Six impenetrable particles of unequal masses

Point particles of masses 2, 3, 3, 2, 3 and 3 keep that order in a hard box of length 1. H = −Σ(1/mᵢ)∂ᵢ², and ψ vanishes at every contact, so this is a billiard in a 6-simplex. Bound its ground energy E, in units of π².

Bounds are rounded outwards (lower ones down, upper ones up). Percentages come from the printed bounds.

Equal masses m are free fermions with E = 91/m, and adding mass lowers E, so 91/3 ≤ E ≤ 91/2.

Let s₀, …, s₆ be the gaps. Their product φ is positive, and its local energy Hφ/φ, whose minimum is a lower bound (Barta), is 1/(s₀s₁) + 2/(3s₁s₂) + 2/(3s₂s₃) + 1/(s₃s₄) + 2/(3s₄s₅) + 2/(3s₅s₆). Apply AM–GM with the weights (8, 5, 5, 6, 4, 7)/35. The resulting monomial is least at s = (8, 13, 10, 11, 10, 11, 7)/70, so π²E ≥ 8×35³/(7⁷·8⁸·10²⁰·11²²·12¹⁰·13¹³·15¹⁰·16⁸·21⁷)^(1/35), or E ≥ 21.96.

Dropping the kinetic energy of every (k + 1)-th particle turns it into a wall that may stand anywhere. A block between walls costs e/length², and by Hölder the blocks together cost at least (Σ∛e)³. Unequal blocks are triangles and tetrahedra, certified by finite elements. Their e and all cube roots are rounded down.

k | frozen particles | blocks' masses and e | cost
1 | 1, 3, 5 | (3) 1/3; (2) 1/2; (3) 1/3 | (0.693 + 0.793 + 0.693)³ ≥ 10.34
1 | 2, 4, 6 | (2) 1/2; (3) 1/3; (3) 1/3 | (0.793 + 0.693 + 0.693)³ ≥ 10.34
2 | 1, 4 | (3, 3) 5/3; (3, 3) 5/3 | (1.185 + 1.185)³ ≥ 13.31
2 | 2, 5 | (2) 1/2; (3, 2) 2.062; (3) 1/3 | (0.793 + 1.272 + 0.693)³ ≥ 20.97
2 | 3, 6 | (2, 3) 2.062; (2, 3) 2.062 | (1.272 + 1.272)³ ≥ 16.46
3 | 1, 5 | (3, 3, 2) 5.427; (3) 1/3 | (1.757 + 0.693)³ ≥ 14.70
3 | 2, 6 | (2) 1/2; (3, 2, 3) 5.325 | (0.793 + 1.746)³ ≥ 16.36
3 | 3 | (2, 3) 2.062; (2, 3, 3) 5.427 | (1.272 + 1.757)³ ≥ 27.79
3 | 4 | (2, 3, 3) 5.427; (3, 3) 5/3 | (1.757 + 1.185)³ ≥ 25.46

Each particle moves in k of its k + 1 rows, so E ≥ 10.34 + 10.34 ≥ 20.68, E ≥ (13.31 + 20.97 + 16.46)/2 ≥ 25.37 and E ≥ (14.70 + 16.36 + 27.79 + 25.46)/3 ≥ 28.10. From above, try Πsᵃ, with a power a for each gap.

gap | adjacent Σ1/m | a | Σ(1/m)/(2a − 1) | mean s
s₀ | 1/2 | 5/4 | 1/3 | 3.5/27 = 0.130
s₁ | 1/2 + 1/3 = 5/6 | 3/2 | 5/12 | 4/27 = 0.148
s₂ | 1/3 + 1/3 = 2/3 | 3/2 | 1/3 | 4/27 = 0.148
s₃ | 1/3 + 1/2 = 5/6 | 3/2 | 5/12 | 4/27 = 0.148
s₄ | 1/2 + 1/3 = 5/6 | 3/2 | 5/12 | 4/27 = 0.148
s₅ | 1/3 + 1/3 = 2/3 | 3/2 | 1/3 | 4/27 = 0.148
s₆ | 1/3 | 5/4 | 2/9 | 3.5/27 = 0.130

With Σ(2a + 1) = 27 and the fourth column's sum, Dirichlet's integral gives π²E ≤ 26×25×(89/36)/4. A polynomial factor improves on it:

degree | terms | E ≤ | excess over 30.33 | time
0 | 1 | 40.71 | 34% | 5 ms
1 | 7 | 40.21 | 33% | 5 ms
2 | 28 | 37.49 | 24% | 7 ms
3 | 84 | 36.84 | 21% | 20 ms

So 30.33 ≤ E ≤ 36.84, where the lower bound is the equal-mass one, which no later step beats. The last trial state has the mean gaps (0.129, 0.154, 0.147, 0.156, 0.156, 0.144, 0.114).